How much do the electrons of Th⁴⁷⁺ repel?

Th⁴⁷⁺ (technetium-like thorium) has 43 electrons and a fixed nucleus, with H = Σᵢ(−½∇ᵢ² − 90/rᵢ) + W (continuum, nonrelativistic, atomic units), where W sums 1/rᵢⱼ over 903 pairs. Bound ⟨W⟩ and ⟨Σ1/rᵢ⟩ in an exact ground state, of energy E.

Bounds are rounded outwards (lower ones down, upper ones up). The gap and percentages come from the printed numbers.

The Hartree–Fock determinant [Kr] 4d⁷ ⁴F gives E ≤ −22870. So for any number t, a lower bound L on H + tW gives, in the ground state, t⟨W⟩ ≥ L − E ≥ L + 22870. Smearing the 43 electrons to Gaussians of width s lowers their repulsion, and their difference from a screening charge (charges q shaped like exp(−r²/a²)) has a positive Coulomb energy. Dropping that square gives Onsager's inequality W ≥ Σᵢu(rᵢ) − D, with u(r) = maxₛ[Σq erf(r/√(a² + s²))/r − 1/(√(2π)s)] and D = ΣΣqq′/√(π(a² + a′²)). That leaves independent electrons, whose lowest levels we add up. At t = 0, (q, a) = (1.6, 0.016), (5.4, 0.044), (16, 0.11), (19.9, 0.28) gives D ≤ 4862.09 (the unrounded sum of self-energies near 63.8, 264, 928, 564 and cross terms near 208, 260, 128, 823, 428, 1194). At a few radii, with one term for each Gaussian and the smeared electron's self-energy last, adding the terms as rounded:

r | best s | u(r) | screened charge 90 − ru
0.01 | 0.012 | 83 + 131 + 163 + 80 − 33 = 424 | 85.8
0.02 | 0.014 | 65 + 124 + 161 + 80 − 28 = 402 | 82.0
0.05 | 0.023 | 31.6 + 91.3 + 150.7 + 79.1 − 17.3 = 335.4 | 73.2
0.1 | 0.037 | 16.0 + 53.2 + 124.3 + 76.3 − 10.8 = 259.0 | 64.1
0.2 | 0.066 | 8.0 + 27.0 + 77.8 + 67.1 − 6.0 = 173.9 | 55.2
0.5 | 0.18 | 3.20 + 10.80 + 31.97 + 38.46 − 2.22 = 82.21 | 48.9
1 | 0.43 | 1.60 + 5.39 + 15.98 + 19.78 − 0.93 = 41.82 | 48.2

Lower bounds on the filled levels of −½∇² − 90/r + u are 1s² −3641.39, 2s² −703.76, 2p⁶ −685.08, 3s² −238.19, 3p⁶ −229.07, 3d¹⁰ −211.76, 4s² −110.39, 4p⁶ −106.15, 4d⁷ −98.39, so E ≥ −18315.59 − 4862.09 ≥ −23178. That gap, 308 or 1.3% of the upper bound's size, gets divided by t, so t can't be small, while a large t distorts the atom.

The ground state's kinetic energy is |E| (virial theorem), so rescaling it gives the sharper 2|E| − t⟨W⟩ ≤ 2√(|E||L|). As |E| − √(|E||L|) grows with |E| here, 22870 may stand for |E|. The table shows both versions.

t | L | ⟨W⟩, plain | ⟨W⟩, rescaled
−1 | −28097 | ≤ 5227 | ≤ 4959
−0.95 | −27830 | ≤ 5222 | ≤ 4966
−0.7 | −26525 | ≤ 5222 | ≤ 5028
−0.5 | −25522 | ≤ 5304 | ≤ 5159
−0.3 | −24556 | ≤ 5620 | ≤ 5521
−0.15 | −23856 | ≤ 6574 | ≤ 6504
0.15 | −22522 | ≥ 2320 | ≥ 2328
0.3 | −21888 | ≥ 3273 | ≥ 3309
0.5 | −21078 | ≥ 3584 | ≥ 3657
0.7 | −20310 | ≥ 3657 | ≥ 3765
1 | −19241 | ≥ 3629 | ≥ 3785
1.5 | −17753 | ≥ 3411 | ≥ 3627

At t = −1, the repulsion is gone, and L = −90²(2/2 + 8/8 + 18/18 + 15/32). Hence ⟨W⟩ ≤ 2(22870 − √(22870 × 28097))/(−1) ≤ 4959.

At t = 1, with u and D multiplied by 2, (q, a) = (1.8, 0.017), (6.6, 0.052), (17.3, 0.15), (16.9, 0.48) gives 2D ≤ 7442.19 (the unrounded sum of self-energies near 152, 668, 1592, 475 and cross terms near 490, 466, 143, 1623, 521, 1312) and, per electron, the lower bounds 1s² −3349.42, 2s² −488.81, 2p⁶ −457.47, 3s² −93.46, 3p⁶ −80.36, 3d¹⁰ −55.34, 4s² −17.17, 4p⁶ −12.96, 4d⁷ −6.04, so H + tW ≥ −11798.14 − 7442.19 ≥ −19241. Hence ⟨W⟩ ≥ 2(22870 − √(22870 × 19241))/1 ≥ 3785.

So 3785 ≤ ⟨W⟩ ≤ 4959, around the determinant's 4700. The width is 25% of that value and 3.8 times the energy gap, and rescaling removed 25% of the plain interval. The virial theorem also gives 90⟨Σ1/rᵢ⟩ = ⟨W⟩ + 2|E|, so ⟨Σ1/rᵢ⟩ is between (3785 + 45740)/90 ≥ 550 and (4959 + 46356)/90 ≤ 571. The determinant has 2 × 89.4 + 2 × 21.2 + 6 × 21.2 + 2 × 8.5 + 6 × 8.4 + 10 × 8.3 + 2 × 4.2 + 6 × 4.1 + 7 × 4.0 ≈ 560, subshell by subshell. The ratio of repulsion to nuclear attraction, ⟨W⟩/(⟨W⟩ + 2|E|), lies between 0.075 and 0.098.